Raising a lower bound with batches of operators: 4 electrons in 5 orbitals of vinylborane with its H4–C1–C2–B dihedral at 80°

Vinylborane (C₂H₅B, SMILES C=CB, with its heavy atoms numbered from the left), turned about its C1–C2 bond so that the dihedral H4–C1–C2–B is 80° (from 0°). Bond lengths in Å: C1–C2 1.33; C2–B 1.54; C1–H4 1.08. We keep 4 electrons in 5 atom-centred combinations of RHF/6-31G* orbitals, and freeze the other 18. They are 1 = sp(C1→H4), 2 = s(H4), 3 = p(C1), 4 = p(C2), 5 = p(B).

Let a_p and b_p remove an up and a down electron from orbital p, and E_pq = a_p†a_q + b_p†b_q. Then H = Σ h_pq E_pq + ½ Σ (pq|rs) (E_pq E_rs − δ_qr E_ps) is defined by these rounded integrals, with h_pq = h_qp and (pq|rs) = (qp|rs) = (rs|pq). Any others are set to zero. That can drop small repulsion integrals, apart from their mean field, which we add to h. With that and the rounding, this H is only a model of the active space. Energies are in millihartree.
h11 = −1779, h22 = −1429, h33 = −1568, h44 = −1249, h55 = −753, h12 = −434, h13 = 19, h14 = 80, h15 = −18, h23 = 59, h24 = −29, h25 = −2, h34 = −78, h35 = −9, h45 = −134
(11|11) = 822, (11|22) = 504, (11|33) = 611, (11|44) = 318, (11|55) = 195, (22|22) = 819, (22|33) = 378, (22|44) = 232, (22|55) = 163, (33|33) = 610, (33|44) = 333, (33|55) = 201, (44|44) = 615, (44|55) = 309, (55|55) = 481
(12|12) = 15, (13|13) = 65, (14|14) = 3, (23|23) = 5, (34|34) = 5, (45|45) = 8
(11|12) = 7, (11|13) = −6, (11|14) = 16, (11|15) = 4, (11|34) = −18, (11|35) = −3, (11|45) = 2, (22|12) = 26, (22|13) = −15, (22|14) = 9, (22|15) = 2, (22|23) = −9, (22|24) = −4, (22|25) = −2, (22|34) = −7, (33|12) = −10, (33|13) = −11, (33|14) = 6, (33|15) = 2, (33|23) = 2, (33|34) = −13, (33|45) = 3, (44|12) = −8, (44|13) = −5, (44|14) = −5, (44|15) = −3, (44|24) = −3, (44|25) = 4, (44|34) = −11, (44|35) = −2, (44|45) = 2, (55|12) = −2, (55|13) = 6, (55|14) = −2, (55|15) = −2, (55|23) = 2, (55|35) = −2, (55|45) = −4
(12|23) = −2, (13|14) = −5, (13|23) = 3, (13|34) = 2, (13|35) = 2, (14|34) = −2

E₀ is the lowest energy of this finite-basis H for N↑ = 2 up and N↓ = 2 down electrons. Write u_p = a_p†a_p and d_p = b_p†b_p for the occupations. ⟨H⟩ is linear in the moments, the expectation values of normal-ordered products, which make up the reduced density matrices (RDMs). As H is real, we can take the state to be real, so that a product and its adjoint have the same moment. We also average every state over exchanging up and down, so that ⟨d1⟩ = ⟨u1⟩ and so on. Minimizing ⟨H⟩ over all values of the moments that meet a chosen set of necessary conditions is a semidefinite program, and gives a lower bound (the variational 2-RDM method, or bootstrap).

The N-representability conditions that we impose are:
- Sum rules: ⟨(N↑ − 2)X⟩ = ⟨(N↓ − 2)X⟩ = 0, where X is 1, a_p†a_q or b_p†b_q.
- Box bounds: a product of occupations has a moment between 0 and 1, and any other moment is within ±0.5.
- ⟨A†A⟩ ≥ 0 for each single operator A that is a product of one or two creators or annihilators.
- The square O†O has ⟨O†O⟩ ≥ 0 for every real combination O of the operators in a chosen basis, so that their moment matrix ⟨A†B⟩ is positive semidefinite. It has a block for each way of changing N↑ and N↓, up to exchanging them: a†a (with b†b and 1), a†b, aa, ba, a†a†, a†b†, a and a†. Complete blocks give the P (pair), Q (hole pair) and G (particle–hole) conditions.

This H is small enough to diagonalize, so we do that first. To make a trial state, we take the main kets of the exact lowest state, and optimize and round their amplitudes. This trial state, which we don't normalize, gives an upper bound. In its kets, pq creates the singlet pair a_p†b_q† + a_q†b_p†, and pp creates a_p†b_p†.
ψ = 100|12 34⟩ + 89|11 34⟩ + 86|11 44⟩ + 85|12 44⟩ + 73|22 34⟩ + 58|22 44⟩ + 50|11 45⟩ + 47|12 35⟩ + 47|12 45⟩ + 44|11 35⟩ + 38|12 33⟩ + 33|22 35⟩ + 32|11 33⟩ + 31|22 33⟩ + 31|22 45⟩ + 17|11 55⟩ + 15|12 55⟩ + 11|11 23⟩ + 10|22 55⟩ + 8|11 24⟩ − 8|13 22⟩ + 7|13 24⟩ + 7|15 33⟩ + 7|15 34⟩ + 7|25 34⟩ − 6|33 44⟩ + 5|11 25⟩ − 5|14 22⟩ + 5|14 33⟩ + 5|15 44⟩ + 5|25 33⟩ + 4|25 44⟩ − 3|13 55⟩ − 3|15 22⟩ + 3|23 44⟩ − 3|33 45⟩ + 2|13 25⟩ − 2|23 55⟩
Its energy is U ≈ −4620.992, and its correlation energy, counted from the determinant of its most occupied natural orbitals, is 44. The orbitals hold 1.11, 0.89, 0.71, 1.04 and 0.26 electrons, each rounded separately. By the gap we mean U minus the lower bound, and by a gain or loss a rise or fall of the lower bound. We also solve with complete blocks beforehand, and use that bound and E₀ to judge our progress and decide when to stop.

We start from 60 operators, and add 7 by a quick search that, after each solve, takes the candidate with the highest estimated gain per operator. That gives this basis:
Complete blocks: a, a†
Block a†a: 1, u1, a1†a2, a1†a4, a2†a1, u2, a2†a3, a2†a5, u3, a3†a4, a3†a5, a4†a3, u4, u5, d1, b1†b2, b1†b3, b1†b5, b2†b1, d2, d3, b3†b4, b4†b3, d4, d5
Block a†b: a1†b1, a1†b2, a2†b1, a2†b2, a3†b3, a3†b4, a4†b3, a4†b4, a5†b5
Block aa: a2a1, a4a3
Block ba: b1a1, b2a1, b1a2, b2a2, b4a2, b3a3, b4a3, b3a4, b4a4, b5a5
Block a†a†: a1†a2†, a3†a4†
Block a†b†: a1†b1†, a1†b2†, a2†b1†, a2†b2†, a3†b3†, a3†b4†, a4†b3†, a4†b4†, a5†b5†
The bound is then −4698.8.

For a large molecule, one solve for each operator is too slow, so here we add batches of up to 4. A candidate is an operator or small group that would give its block a negative eigenvalue at the minimizer, and its square is that of the lowest eigenvector. In each round we shortlist up to 80 candidates, by cheap estimates that use ψ. Choices are made before rounding, and ties or very near ties are broken arbitrarily. Gains, losses and computed bounds follow from the rounded gaps, so a very small gain or loss shows as zero. Moments, matrix entries, weights and other diagnostics are each rounded from unrounded values, so they can disagree in the last digits, or show as zero when small. Numbers are computed in floating point unless they are called proved. Proved bounds are rounded outwards, and the windows between them come from the printed numbers, as do percentages. By the minimizer we mean the optimal moments, taken near their analytic centre if they aren't unique.

If a square averages to −v at the minimizer, forcing it up to zero should raise the bound by about kv²/2, where k is its stiffness. A new operator often gains more than that, since it allows other squares too. One extra solve gives the stiffness of every square: 1/k = gᵀ(∇²Φ)⁻¹g, where g is the gradient of that average with respect to the independent moments, and Φ = −μ Σ log det is the interior-point solver's barrier, summed over the blocks and scalar inequalities, at the central path's point with μ = gap/200.

Candidates can overlap, if they push the minimizer the same way. With C_ij = g_iᵀ(∇²Φ)⁻¹g_j, the overlap of two is C_ij/√(C_ii C_jj), and a batch's joint estimate is the maximum of w·v − wᵀCw/2 over weights w ≥ 0. We fill batches in several ways: by violation per operator, by estimate per operator, by whatever adds most to the joint estimate per operator, and by estimate within each of the two most promising blocks, if that gives a full batch that is new. We then solve again for each batch and keep the best. The gains of single candidates and pairs are shown only for comparison, and the pairs are mostly those with the lowest and highest overlaps.

The dual solution is a certificate: it writes ⟨H⟩ as the bound plus nonnegative terms, such as weighted squares. A term's slack is its value in ψ, so the slacks add up to the gap and show where the bound, or ψ, falls short. In a tight certificate, an operator's square can therefore have a large weight only if the operator nearly annihilates ψ. A certificate's split into squares isn't unique, so squares that we quote in different places can come from different splits.

Round 1. The gap is 77.8.
Terms with most slack, taking at most one from each block: the square of b1†b3 − 0.68 u2 − 0.53 d2 + 1.45 + … with weight 59 has 14; 24(0.5 − ⟨d5a4†a5⟩) has 12; the square of b5a5 + 0.55 b3a3 + 0.37 b4a4 + 0.26 b1a1 + … with weight 178 has 5.
The off-diagonal moments that lower the minimizer's energy most, relative to ψ, are ⟨a4†a5⟩ = 0.280 (0.253 in ψ; coefficient −536 in ⟨H⟩, counting every term with this moment), ⟨a2†a3⟩ = −0.05 (0.01 in ψ; coefficient 236 in ⟨H⟩), ⟨a1†a4⟩ = −0.07 (−0.03 in ψ; coefficient 320 in ⟨H⟩) and ⟨d5a4†a5⟩ = 0.5 (0.02 in ψ; coefficient −16 in ⟨H⟩).
The candidates in any of the batches:
add | lowest eigenvector of the enlarged matrix | eigenvalue −v | eigenvector's square in ψ | k | kv²/2 | gain
a4†a5 | 0.7 a4†a5 + 0.4 d3 − 0.3 d2 − 0.3 d5 + … | −1.0 | 0.09 | 35 | 18 | 22.1
a5†a4 | 0.6 a5†a4 + 0.4 d3 − 0.3 d2 − 0.3 d5 + … | −0.79 | 0.23 | 55 | 17 | 21.5
b1†b4 | 0.7 b1†b5 − 0.7 b1†b4 + 0.1 u5 + 0.08 b1†b3 + … | −0.46 | 0.022 | 93 | 10 | 5.9
b3†b1 | 0.7 a3†a5 + 0.6 b3†b1 − 0.2 a1†a2 − 0.2 u2 + … | −0.39 | 0.14 | 200 | 15 | 11.0
b4†b5 | 0.7 b4†b5 + 0.4 u3 − 0.3 u2 − 0.3 u5 + … | −1.0 | 0.09 | 34 | 17 | 22.9
b5†b4 | 0.6 b5†b4 + 0.4 u3 − 0.3 u2 − 0.3 u5 + … | −0.78 | 0.23 | 50 | 15 | 22.5
a5†b3 | 0.8 a4†b3 − 0.6 a5†b3 − 0.2 a4†b4 + 0.09 a3†b3 + … | −0.37 | 0.20 | 34 | 2.3 | 2.3
b5a2 | 0.8 b5a2 − 0.7 b4a2 + 0.07 b3a4 − 0.03 b4a3 + … | −0.37 | 0.021 | 97 | 6.6 | 3.3
b5a4 | 0.7 b5a5 − 0.7 b5a4 + 0.2 b3a4 − 0.06 b4a3 + … | −0.48 | 0.003 | 280 | 32 | 12.1
b3a5 | 0.7 b3a5 + 0.6 b3a4 − 0.2 b4a3 − 0.2 b4a2 + … | −0.42 | 0.095 | 36 | 3.2 | 3.4
b4a5 | 0.7 b5a5 − 0.7 b4a5 + 0.2 b4a3 − 0.07 b3a4 + … | −0.48 | 0.002 | 280 | 32 | 12.1
Some pairs of them:
one | other | overlap | gain from both
a4†a5 | b4†b5 | 0.99 | 24.7
a5†a4 | b5†b4 | 0.98 | 24.8
b1†b4 | b4†b5 | 0.34 | 25.8
a5†b3 | b4a5 | −0.52 | 15.4
The batches:
filled by | candidates | sum of estimates | joint estimate | gain
most violated | a4†a5; b4†b5; a5†a4; b5†b4 | 67 | 26 | 31.4
highest estimates | b5a4; b4a5; a5†a4; a4†a5 | 99 | 57 | 32.3
best joint estimate | b5a4; a5†b3; b3†b1; b1†b4 | 59.3 | 78 | 30.8
block ba only | b5a4; b4a5; b5a2; b3a5 | 73.8 | 43 | 23.0
block a†a only | a5†a4; a4†a5; b3†b1; b4†b5 | 67 | 41 | 41.3
We keep a4†a5, a5†a4, b3†b1 and b4†b5.

Round 2. The gap is 36.5.
Slack in each block or other part of the certificate, leaving out any that rounds to zero: a†a 20.5, a†b 2.6, ba 5.0, a†b† 0.8, a 4.7, a† 2.9.
Terms with most slack: the square of u1 + 0.99 d1 + 0.81 u2 − 1.67 + … with weight 380 has 6; the square of a5 − 0.83 a1 − 0.81 a4 + 0.75 a2 + … with weight 156 has 5; the square of b3a3 + 0.98 b5a5 + 0.48 b1a1 − 0.3 b4a3 + … with weight 110 has 3.1.
The candidates in any of the batches:
add | eigenvector | −v | in ψ | k | kv²/2 | gain
a1†a3 | 0.6 a1†a3 + 0.4 a2†a3 + 0.3 u5 − 0.3 a5†a4 + … | −0.083 | 0.017 | 250 | 0.9 | 7.7
a3†a1 | 0.5 u5 − 0.5 a3†a5 − 0.3 a5†a4 + 0.3 a3†a1 + … | −0.033 | 0.042 | 960 | 0.5 | 2.0
a3†a2 | 0.4 d1 + 0.4 b2†b1 − 0.4 d2 + 0.4 a3†a2 + … | −0.046 | 0.033 | 270 | 0.3 | 1.7
a5†a1 | 0.4 b2†b1 + 0.4 u5 + 0.3 d1 − 0.2 a5†a1 + … | −0.027 | 0.022 | 1700 | 0.6 | 2.9
b3†b2 | 0.6 b3†b2 − 0.4 b3†b1 + 0.3 a2†a1 + 0.3 u1 + … | −0.10 | 0.015 | 33 | 0.2 | 4.6
b3†b5 | 0.7 b3†b5 − 0.4 b1†b5 − 0.3 u5 − 0.3 b3†b4 + … | −0.084 | 0.022 | 9.0 | <0.1 | 2.7
a4a1 | 0.9 a2a1 + 0.4 a4a3 − 0.3 a4a1 | −0.035 | 0.018 | 3100 | 1.9 | 3.4
a4a2 | a2a1 − 0.1 a4a2 − 0.09 a4a3 | −0.0038 | 0.00082 | 40000 | 0.3 | 0.4
b4a1 | 0.5 b4a1 − 0.5 b4a2 + 0.4 b3a4 + 0.3 b1a1 + … | −0.089 | 0.020 | 26 | 0.1 | 1.4
a1†a3†, a1†a4† | 0.8 a1†a2† − 0.5 a1†a4† − 0.3 a1†a3† + 0.1 a3†a4† | −0.045 | 0.016 | 3100 | 3.1 | 4.5
Some pairs of them:
one | other | overlap | gain from both
a1†a3 | a5†a1 | −0.45 | 12.3
a3†a1 | b3†b2 | −0.16 | 6.0
a3†a2 | b3†b2 | 0.31 | 5.5
a4a1 | a1†a3†, a1†a4† | 0.82 | 5.0
The batches:
filled by | candidates | sum of estimates | joint estimate | gain
most violated | b3†b2; b4a1; b3†b5; a1†a3 | 1.2 | 1.1 | 13.4
highest estimates | a4a1; a1†a3†, a1†a4†; a1†a3 | 5.9 | 3.6 | 10.5
best joint estimate | a4a1; a4a2; a1†a3†, a1†a4† | 5.3 | 3.8 | 5.7
block a†a only | a1†a3; a5†a1; a3†a1; a3†a2 | 2.3 | 3.8 | 17.0
We keep a1†a3, a3†a1, a3†a2 and a5†a1.

Round 3. The gap is 19.47.
Slack by part: box bounds 0.1, single operators 0.1, a†a 14.2, a†b 0.6, ba 2.8, a†b† 0.4, a 1.3.
The candidates in any of the batches:
add | eigenvector | −v | in ψ | k | kv²/2 | gain
a2†a4 | 0.6 a2†a4 − 0.4 d4 + 0.3 a1†a4 + 0.2 b4†b3 + … | −0.054 | 0.010 | 4.0 | 0.01 | 2.14
a4†a1 | 0.5 a4†a1 − 0.3 d3 + 0.3 b3†b4 + 0.3 d4 + … | −0.055 | 0.020 | 120 | 0.18 | 3.84
a5†a3 | 0.5 a4†a3 + 0.4 a5†a3 − 0.3 b4†b3 + 0.3 b4†b5 + … | −0.021 | 0.011 | 330 | 0.07 | 2.92
a4a1 | a2a1 − 0.1 a4a1 − 0.1 a4a3 | −0.0047 | 0.0013 | 47000 | 0.52 | 0.66
a5a1 | a2a1 − 0.2 a5a1 − 0.1 a4a3 | −0.0031 | 0.00078 | 88000 | 0.42 | 0.51
a4a2 | a2a1 − 0.2 a4a3 − 0.1 a4a2 | −0.0033 | 0.00073 | 63000 | 0.34 | 0.68
a5a3 | 0.8 a2a1 + 0.6 a5a3 − 0.2 a4a3 | −0.0068 | 0.00063 | 10000 | 0.23 | 0.23
b3a1 | 0.6 b4a4 + 0.5 b3a1 − 0.4 b4a2 − 0.4 b3a4 + … | −0.047 | 0.015 | 810 | 0.89 | 1.54
b4a1 | 0.5 b4a4 − 0.5 b4a2 + 0.5 b4a1 − 0.3 b3a4 + … | −0.059 | 0.0044 | 120 | 0.21 | 1.46
b1a3 | 0.6 b4a4 + 0.5 b3a3 − 0.5 b4a3 + 0.3 b1a3 + … | −0.016 | 0.015 | 2400 | 0.31 | 1.63
b2a4 | 0.7 b4a4 − 0.5 b3a3 − 0.2 b4a2 − 0.2 b2a4 + … | −0.013 | 0.026 | 2900 | 0.25 | 0.40
a2†b4† | 0.7 a1†b2† + 0.4 a1†b1† + 0.4 a2†b2† + 0.2 a2†b4† + … | −0.0087 | 0.015 | 1100 | 0.04 | 0.08
Some pairs of them:
one | other | overlap | gain from both
a2†a4 | b4a1 | −0.42 | 3.83
a4†a1 | a5a1 | 0.05 | 3.94
a5†a3 | b1a3 | 0.61 | 4.32
a5a1 | a4a2 | 0.78 | 0.70
The batches:
filled by | candidates | sum of estimates | joint estimate | gain
most violated | b4a1; a4†a1; a2†a4; b3a1 | 1.29 | 1.0 | 7.23
highest estimates | b3a1; a4a1; a5a1; a4a2 | 2.17 | 1.4 | 2.23
best joint estimate | b3a1; a4a1; a5†a3; a2†b4† | 1.52 | 1.9 | 4.87
block ba only | b3a1; b1a3; b2a4; b4a1 | 1.66 | 1.0 | 2.45
block aa only | a4a1; a5a1; a4a2; a5a3 | 1.51 | 0.65 | 0.96
We keep a2†a4, a4†a1, b3a1 and b4a1. The operator a2†a4 + 1.1 a1†a4 puts an electron into the bonding combination of s(H4) and sp(C1→H4), φ2 + 1.1φ1 (where φ_p is orbital p), which already holds 0.99 up electrons. So its square averages to only 0.015 in ψ, against 0.29 for a2†a4 alone. The new certificate has a2†a4 in the square of a2†a4 + 0.94 a4†a5 − 0.88 a2†a5 − 0.86 u2 + …, with weight 50, and its cross terms with a2†a4 supply −87 of the coefficient −536 of ⟨a4†a5⟩ in ⟨H⟩.

Round 4. The gap is 12.24.
Terms with most slack: the square of u1 + 0.79 u2 + 0.31 u3 − 1.2 + … with weight 728 has 3.4; the square of b3a3 + 0.9 b5a5 − 0.36 b2a1 + 0.28 b1a2 + … with weight 166 has 0.9.
The candidates in any of the batches:
add | eigenvector | −v | in ψ | k | kv²/2 | gain
a1†a5 | 0.7 a1†a5 + 0.4 b1†b5 − 0.3 b1†b3 − 0.2 a1†a3 + … | −0.014 | 0.0077 | 540 | 0.05 | 0.53
a5†a2 | 0.5 a5†a2 − 0.4 a5†a1 − 0.4 b4†b3 + 0.4 d4 + … | −0.019 | 0.0062 | 480 | 0.09 | 0.30
a5†a3 | 0.4 a5†a3 + 0.4 a4†a3 + 0.3 b1†b2 − 0.3 b2†b1 + … | −0.020 | 0.0058 | 850 | 0.17 | 1.81
b5†b4 | 0.5 a3†a5 − 0.5 d5 + 0.4 b5†b4 − 0.3 a1†a4 + … | −0.029 | 0.0079 | 120 | 0.05 | 1.04
a2†b4 | 0.7 a2†b2 − 0.5 a2†b1 + 0.4 a1†b1 − 0.1 a2†b4 + … | −0.0037 | 0.0058 | 12000 | 0.08 | 0.19
a4†b5 | 0.7 a4†b5 + 0.5 a2†b2 − 0.5 a2†b1 − 0.2 a4†b3 + … | −0.029 | 0.0052 | 1.1 | <0.01 | 0.21
a4a1 | 0.9 a2a1 + 0.3 a4a3 − 0.1 a4a1 | −0.0017 | 0.00034 | 99000 | 0.14 | 0.17
a5a1 | 0.9 a2a1 + 0.3 a4a3 − 0.2 a5a1 | −0.00093 | 0.00033 | 93000 | 0.04 | 0.04
a4a2 | a2a1 + 0.2 a4a3 − 0.1 a4a2 | −0.0014 | 0.00027 | 130000 | 0.13 | 0.15
a5a4 | 0.8 a5a4 + 0.6 a2a1 + 0.2 a4a3 | −0.0017 | 0.00018 | 3800 | 0.01 | 0.01
b5a3 | 0.7 b5a3 − 0.6 b5a5 − 0.3 b1a1 + 0.2 b2a2 + … | −0.028 | 0.0030 | 4.6 | <0.01 | 0.53
b3a5 | 0.7 b3a5 − 0.5 b5a5 − 0.3 b1a1 + 0.3 b2a2 + … | −0.030 | 0.0026 | 4.2 | <0.01 | 0.67
Some pairs of them:
one | other | overlap | gain from both
a5†a2 | a5†a3 | −0.07 | 2.19
b5†b4 | a4†b5 | 0.00 | 1.21
a4a1 | a4a2 | 0.92 | 0.18
b5a3 | b3a5 | 1.00 | 0.69
The batches:
filled by | candidates | sum of estimates | joint estimate | gain
most violated | b3a5; a4†b5; b5†b4; b5a3 | 0.05 | 0.05 | 1.44
highest estimates | a5†a3; a4a1; a4a2; a5†a2 | 0.53 | 0.40 | 2.43
best joint estimate | a5†a3; a4a1; a5†a2; a2†b4 | 0.48 | 0.49 | 2.55
block a†a only | a5†a3; a5†a2; a1†a5; b5†b4 | 0.36 | 0.35 | 4.01
block aa only | a4a1; a4a2; a5a1; a5a4 | 0.32 | 0.14 | 0.73
We keep a1†a5, a5†a2, a5†a3 and b5†b4.

Round 5. The gap is 8.23.
Slack by part: a†a 6.5, a†b 0.6, ba 0.9, a†b† 0.2.
Terms with most slack: the square of u1 + 0.81 u2 + 0.44 u3 − 1.28 + … with weight 550 has 2.3.
The candidates in any of the batches:
add | eigenvector | −v | in ψ | k | kv²/2 | gain
b2†b4 | 0.4 b2†b4 + 0.4 a1†a3 + 0.4 b1†b3 + 0.4 a2†a4 + … | −0.016 | 0.0063 | 4.6 | <0.01 | 0.26
b2†b5 | 0.6 b2†b5 + 0.4 a3†a5 − 0.3 a2†a5 + 0.3 b1†b3 + … | −0.020 | 0.0034 | 0.84 | <0.01 | 0.03
b3†b5 | 0.7 b3†b5 + 0.5 a2†a5 + 0.3 a3†a5 + 0.2 a1†a5 + … | −0.016 | 0.0026 | 0.87 | <0.01 | 0.55
a5†b3 | 0.6 a2†b2 − 0.5 a4†b3 − 0.4 a5†b3 + 0.3 a1†b1 + … | −0.020 | 0.0049 | 1.4 | <0.01 | 0.17
a4a1 | 0.9 a2a1 + 0.4 a4a3 − 0.09 a4a1 | −0.0013 | 0.00023 | 130000 | 0.11 | 0.11
a4a2 | 0.9 a2a1 + 0.4 a4a3 − 0.1 a4a2 | −0.0012 | 0.00020 | 150000 | 0.11 | 0.10
a5a2, a5a3, a5a4 | 0.8 a5a4 + 0.6 a5a3 + 0.2 a2a1 + 0.2 a5a2 + … | −0.0038 | 0.00017 | 68000 | 0.49 | 1.16
b1a3 | 0.5 b4a4 + 0.5 b1a2 − 0.5 b3a3 − 0.1 b1a3 + … | −0.00059 | 0.0013 | 43000 | 0.01 | 0.03
b1a4 | 0.4 b1a2 − 0.4 b2a1 + 0.4 b4a1 − 0.09 b1a4 + … | −0.0010 | 0.0014 | 27000 | 0.01 | 0.05
b2a4 | 0.6 b4a2 − 0.5 b4a1 − 0.3 b1a2 + 0.1 b2a4 + … | −0.0032 | 0.0035 | 12000 | 0.06 | 0.06
b5a4 | 0.6 b5a5 − 0.6 b5a4 + 0.4 b4a4 − 0.2 b4a2 + … | −0.0062 | 0.0014 | 20 | <0.01 | 1.01
Some pairs of them:
one | other | overlap | gain from both
b2†b4 | b5a4 | −0.29 | 1.32
b2†b5 | b3†b5 | 0.78 | 0.62
a4a1 | a4a2 | 0.96 | 0.11
b1a3 | b2a4 | 0.16 | 0.10
The batches:
filled by | candidates | sum of estimates | joint estimate | gain
most violated | b2†b5; a5†b3; b2†b4; b3†b5 | 0.00 | <0.01 | 1.24
highest estimates | a5a2, a5a3, a5a4; a4a1 | 0.60 | 0.68 | 1.27
best joint estimate | a5a2, a5a3, a5a4; a4a2 | 0.60 | 0.69 | 1.30
block ba only | b2a4; b1a4; b1a3; b5a4 | 0.08 | 0.06 | 1.34
We keep b1a3, b1a4, b2a4 and b5a4. The operator b1a4 − 1.1 b2a4 takes an electron from the antibonding combination of sp(C1→H4) and s(H4), φ1 − 1.1φ2, which holds only 0.012 down electrons. So its square averages to only 0.013 in ψ, against 0.30 for b1a4 alone. The new certificate has b1a4 in the square of b5a4 − 0.8 b4a4 + 0.49 b1a2 − 0.32 b1a4 + 0.2 b2a4 + …, with weight 64, and its cross terms with b1a4 supply −8.2 of the coefficient −32 of ⟨d4a1†a2⟩ in ⟨H⟩.

Round 6. The gap is 6.89.
Off the diagonal, the energy is lowered most by ⟨a1†b3†b1a3⟩ = −0.030 (−0.011 in ψ; coefficient 130 in ⟨H⟩), ⟨a4†a5⟩ = 0.257 (0.253 in ψ; coefficient −536 in ⟨H⟩), ⟨a1†a4⟩ = −0.039 (−0.034 in ψ; coefficient 320 in ⟨H⟩) and ⟨a1†b1†b3a3⟩ = −0.017 (−0.006 in ψ; coefficient 130 in ⟨H⟩).
The candidates in any of the batches:
add | eigenvector | −v | in ψ | k | kv²/2 | gain
a4†a2 | 0.5 a4†a2 − 0.4 d5 − 0.3 a4†a1 − 0.2 a4†a5 + … | −0.0054 | 0.0037 | 7900 | 0.12 | 0.28
b2†b3 | 0.5 b1†b3 + 0.5 a1†a3 + 0.4 b2†b3 + 0.3 a1†a5 + … | −0.013 | 0.0055 | 12 | <0.01 | 0.39
b2†b4 | 0.4 b2†b4 + 0.4 a1†a3 + 0.4 b1†b5 + 0.4 b1†b3 + … | −0.016 | 0.0061 | 4.5 | <0.01 | 0.33
b2†b5 | 0.6 b2†b5 + 0.5 a3†a5 + 0.3 b1†b5 + 0.3 b1†b3 + … | −0.017 | 0.0033 | 0.59 | <0.01 | 0.02
b3†b5 | 0.7 b3†b5 + 0.4 a3†a5 + 0.4 a2†a5 − 0.2 b3†b4 + … | −0.019 | 0.0019 | 1.1 | <0.01 | 0.36
b5†b1 | 0.4 d5 − 0.4 a2†a4 − 0.3 d1 − 0.09 b5†b1 + … | −0.0026 | 0.0025 | 30000 | 0.10 | 0.11
a5†b3 | 0.5 a4†b3 − 0.5 a2†b2 + 0.4 a5†b3 − 0.4 a1†b2 + … | −0.017 | 0.0039 | 1.8 | <0.01 | 0.26
a4a1 | 0.9 a2a1 + 0.4 a4a3 − 0.09 a4a1 | −0.0018 | 0.00020 | 140000 | 0.23 | 0.21
a5a1 | 0.9 a2a1 + 0.5 a4a3 − 0.2 a5a1 | −0.0017 | 0.00018 | 110000 | 0.16 | 0.12
a5a1, a5a3, a5a4 | 0.8 a5a4 + 0.6 a5a3 − 0.3 a4a3 + 0.2 a5a1 + … | −0.0029 | 0.00008 | 120000 | 0.50 | 0.91
a4a2 | 0.9 a2a1 + 0.4 a4a3 − 0.09 a4a2 | −0.0018 | 0.00018 | 160000 | 0.26 | 0.23
a5a2 | 0.9 a2a1 + 0.4 a4a3 − 0.2 a5a2 | −0.0016 | 0.00022 | 120000 | 0.15 | 0.16
Some pairs of them:
one | other | overlap | gain from both
b5†b1 | a5†b3 | 0.00 | 0.37
a4a1 | a4a2 | 0.95 | 0.24
a5a1 | a4a2 | 0.94 | 0.27
a5a1, a5a3, a5a4 | a5a2 | −0.11 | 1.07
The batches:
filled by | candidates | sum of estimates | joint estimate | gain
most violated | b3†b5; a5†b3; b2†b5; b2†b4 | 0.00 | <0.01 | 1.13
highest estimates | a4a2; a4a1; a5a2; a5a1 | 0.80 | 0.25 | 0.29
best joint estimate | a4a2; a5a1, a5a3, a5a4 | 0.76 | 0.81 | 1.16
block a†a only | a4†a2; b5†b1; b2†b3; b2†b4 | 0.22 | 0.16 | 0.93
We keep a5a1, a4a2, a5a3 and a5a4. To see why a2a1 and a4a2 go together, note that a2a1|11 23⟩ = a4a2|12 34⟩. These kets have amplitudes 11 and 100 in ψ, so they cancel in a2a1 − 0.11 a4a2. Its square averages to 0.00045 in ψ, against 0.0029 for a2a1 alone. The new certificate has a4a2 in the square of a2a1 − 0.5 a5a4 − 0.19 a4a2 − 0.18 a5a3 + …, with weight 278.

Round 7. The gap is 5.73.
Terms with most slack: the square of a1†a3 − 0.91 u1 + 0.78 a3†a1 + 1.37 + … with weight 107 has 1.7.
The candidates in any of the batches:
add | eigenvector | −v | in ψ | k | kv²/2 | gain
a4†a2 | 0.5 a4†a2 − 0.3 a4†a1 − 0.3 d5 − 0.3 a4†a5 + … | −0.0042 | 0.0036 | 11000 | 0.10 | 0.30
b2†b3 | 0.5 b1†b3 + 0.5 a1†a3 + 0.4 b2†b3 + 0.3 a2†a4 + … | −0.012 | 0.0057 | 13 | <0.01 | 0.35
b2†b4 | 0.4 b2†b4 + 0.4 a1†a3 + 0.4 a2†a4 + 0.4 b1†b3 + … | −0.018 | 0.0062 | 6.7 | <0.01 | 0.36
b2†b5 | 0.6 b2†b5 + 0.5 a3†a5 + 0.3 b1†b5 + 0.3 b1†b3 + … | −0.014 | 0.0023 | 0.49 | <0.01 | 0.00
b3†b5 | 0.7 b3†b5 + 0.4 a2†a5 + 0.4 a3†a5 − 0.2 b3†b4 + … | −0.016 | 0.0017 | 0.62 | <0.01 | 0.03
b5†b1 | 0.4 d5 − 0.3 d1 − 0.3 a2†a4 − 0.08 b5†b1 + … | −0.0021 | 0.0021 | 30000 | 0.07 | 0.09
a5†b1 | 0.5 a1†b1 + 0.4 a1†b2 + 0.4 a2†b1 + 0.09 a5†b1 + … | −0.0040 | 0.0034 | 4800 | 0.04 | 0.09
a5†b3 | 0.5 a4†b3 − 0.5 a2†b2 + 0.4 a5†b3 − 0.3 a1†b2 + … | −0.014 | 0.0036 | 1.5 | <0.01 | 0.16
a3a1 | 0.8 a2a1 − 0.6 a5a4 − 0.1 a4a2 + 0.09 a3a1 + … | −0.00029 | 0.00033 | 580000 | 0.02 | 0.06
a4a1, a3a2 | 0.7 a5a4 − 0.4 a2a1 + 0.4 a4a1 − 0.3 a3a2 + … | −0.0021 | 0.0019 | 55000 | 0.12 | 0.19
a5a2 | 0.6 a5a4 + 0.5 a5a2 − 0.4 a5a1 + 0.3 a4a3 + … | −0.00085 | 0.00039 | 63000 | 0.02 | 0.05
Some pairs of them:
one | other | overlap | gain from both
a4†a2 | b3†b5 | 0.00 | 0.34
b2†b3 | a5†b3 | 0.92 | 0.49
b2†b5 | b3†b5 | 0.84 | 0.06
a3a1 | a5a2 | −0.14 | 0.11
The batches:
filled by | candidates | sum of estimates | joint estimate | gain
most violated | b2†b4; b3†b5; a5†b3; b2†b5 | 0.00 | <0.01 | 0.80
highest estimates | a4†a2; b5†b1; a4a1, a3a2 | 0.29 | 0.20 | 0.48
best joint estimate | a4†a2; a5†b1; a4a1, a3a2 | 0.26 | 0.22 | 0.47
block aa only | a4a1, a3a2; a3a1; a5a2 | 0.16 | 0.14 | 0.25
block a†a only | a4†a2; b5†b1; b2†b4; b2†b3 | 0.17 | 0.13 | 0.91
We keep a4†a2, b2†b3, b2†b4 and b5†b1.

Round 8. The gap is 4.82.
Slack by part: a†a 3.23, a†b 0.58, aa 0.19, ba 0.57, a†b† 0.25.
Off the diagonal, the energy is lowered most by ⟨a1†b3†b1a3⟩ = −0.030 (−0.011 in ψ; coefficient 130 in ⟨H⟩), ⟨a4†a5⟩ = 0.2554 (0.2530 in ψ; coefficient −536 in ⟨H⟩) and ⟨a1†a4⟩ = −0.038 (−0.034 in ψ; coefficient 320 in ⟨H⟩).
The candidates in any of the batches:
add | eigenvector | −v | in ψ | k | kv²/2 | gain
b1†b4 | 0.5 b1†b4 − 0.5 a2†a5 − 0.4 a3†a5 + 0.4 b2†b4 + … | −0.010 | 0.0023 | 0.46 | <0.01 | 0.12
b2†b5 | 0.7 b2†b5 + 0.5 a3†a5 + 0.4 a2†a5 − 0.2 a2†a4 + … | −0.018 | 0.0014 | 0.50 | <0.01 | 0.05
b3†b2 | 0.5 a3†a1 + 0.5 b3†b1 − 0.5 b3†b2 − 0.4 a3†a2 + … | −0.010 | 0.0043 | 4800 | 0.24 | 0.42
b3†b5 | 0.7 b3†b5 + 0.5 a2†a5 + 0.3 a3†a5 − 0.3 b3†b4 + … | −0.016 | 0.0012 | 0.45 | <0.01 | 0.03
b4†b1 | 0.6 a3†a1 − 0.5 a3†a2 + 0.3 b4†b1 + 0.3 b3†b1 + … | −0.0061 | 0.0056 | 310 | 0.01 | 0.31
b4†b2 | 0.4 a3†a1 − 0.4 a3†a2 − 0.4 a2†a4 + 0.3 b4†b2 + … | −0.0033 | 0.0045 | 16000 | 0.09 | 0.19
a1†b4 | 0.5 a2†b2 − 0.4 a2†b1 − 0.4 a4†b3 + 0.1 a1†b4 + … | −0.0034 | 0.0027 | 5500 | 0.03 | 0.10
a1†b5 | 0.5 a2†b2 − 0.4 a2†b1 − 0.4 a4†b3 + 0.2 a1†b5 + … | −0.0029 | 0.0026 | 5600 | 0.02 | 0.07
a2†b4 | 0.5 a2†b2 − 0.5 a2†b1 − 0.4 a4†b3 − 0.1 a2†b4 + … | −0.0033 | 0.0026 | 5300 | 0.03 | 0.09
a5†b3 | 0.6 a4†b3 + 0.3 a3†b3 + 0.3 a5†b3 + 0.3 a2†b1 + … | −0.0060 | 0.0030 | 4600 | 0.08 | 0.12
a4a1, a3a2 | 0.7 a5a4 − 0.4 a4a3 − 0.4 a4a2 + 0.3 a4a1 + … | −0.00091 | 0.0015 | 140000 | 0.06 | 0.10
Some pairs of them:
one | other | overlap | gain from both
b1†b4 | b4†b1 | −0.35 | 0.41
a1†b4 | a1†b5 | 0.97 | 0.10
a1†b4 | a2†b4 | 0.99 | 0.12
a5†b3 | a4a1, a3a2 | 0.12 | 0.21
The batches:
filled by | candidates | sum of estimates | joint estimate | gain
most violated | b2†b5; b3†b5; b1†b4; b3†b2 | 0.24 | 0.26 | 0.59
highest estimates | b3†b2; b4†b2; a5†b3; a1†b4 | 0.44 | 0.43 | 0.79
best joint estimate | b3†b2; b4†b2; a4a1, a3a2 | 0.39 | 0.53 | 0.73
block a†a only | b3†b2; b4†b2; b4†b1; b2†b5 | 0.34 | 0.42 | 0.65
block a†b only | a5†b3; a1†b4; a2†b4; a1†b5 | 0.16 | 0.08 | 0.25
We keep b3†b2, b4†b2, a1†b4 and a5†b3. The operator b3†b2 − 0.9 b3†b1 takes an electron from the antibonding combination of s(H4) and sp(C1→H4), φ2 − 0.9φ1, which holds only 0.012 down electrons. So its square averages to only 0.016 in ψ, against 0.29 for b3†b2 alone. The new certificate has b3†b2 in the square of b3†b1 + 0.98 a3†a1 − 0.8 b3†b2 − 0.65 d4 + …, with weight 29.

With 32 operators added, the bound is −4625.02 and the gap is 4.03. We stop here to keep the program small.

To judge what completing one block would gain, we can add up kv²/2 over the negative eigenvectors that it would have at the last minimizer:
block | lowest eigenvalue | Σ kv²/2 | gain
a†a | −0.019 | <0.01 | 0.25
a†b | −0.017 | <0.01 | 0.69
aa | −0.0010 | 0.07 | 0.18
ba | −0.019 | <0.01 | 0.53
a†a† | 0.0010 | 0 | 0.00
a†b† | −0.0051 | <0.01 | 0.29
Completing every block, which gives all of P, Q and G, would leave a gap of 2.592. Adding the T1 and T2 conditions as well, ⟨O†O + OO†⟩ ≥ 0 for every cubic O, would leave 0.401.

The sum-of-squares certificate for the conditions that we chose, rounded to rational numbers and verified in exact arithmetic, proves E₀ ≥ −4625.02. These are some of its main squares:
weight | operator | slack
648 | u1 + 0.36 u2 + 0.33 d1 − 0.95 + … | 0.64
386 | u2 + 0.5 d2 + 0.46 a1†a2 − 0.47 + … | 0.42
202 | b1a2 − 0.76 b2a1 − 0.26 b2a2 + 0.08 b3a4 + … | 0.12
187 | u4 − 0.69 a4†a5 − 0.57 a3†a5 + 0.35 a3†a4 + … | 0.22
162 | d2 + 0.55 b1†b2 − 0.55 b2†b1 − 0.55 + … | 0.17
71 | a1†b1† + 0.95 a2†b2† + 0.81 a1†b2† + 0.81 a2†b1† + … | 0.23
The operator b2a2 − 0.9 b1a2 takes an electron from the antibonding combination of s(H4) and sp(C1→H4), φ2 − 0.9φ1, which holds only 0.012 down electrons. So its square averages to only 0.011 in ψ, against 0.15 for b2a2 alone.

With the trial state, we have proved −4625.02 ≤ E₀ ≤ −4620.99, a window of 4.03, or 9.2% of ψ's correlation energy. Our earlier diagonalization gave E₀ ≈ −4621.39, so the lower bound is off by 3.63 and the upper by 0.40.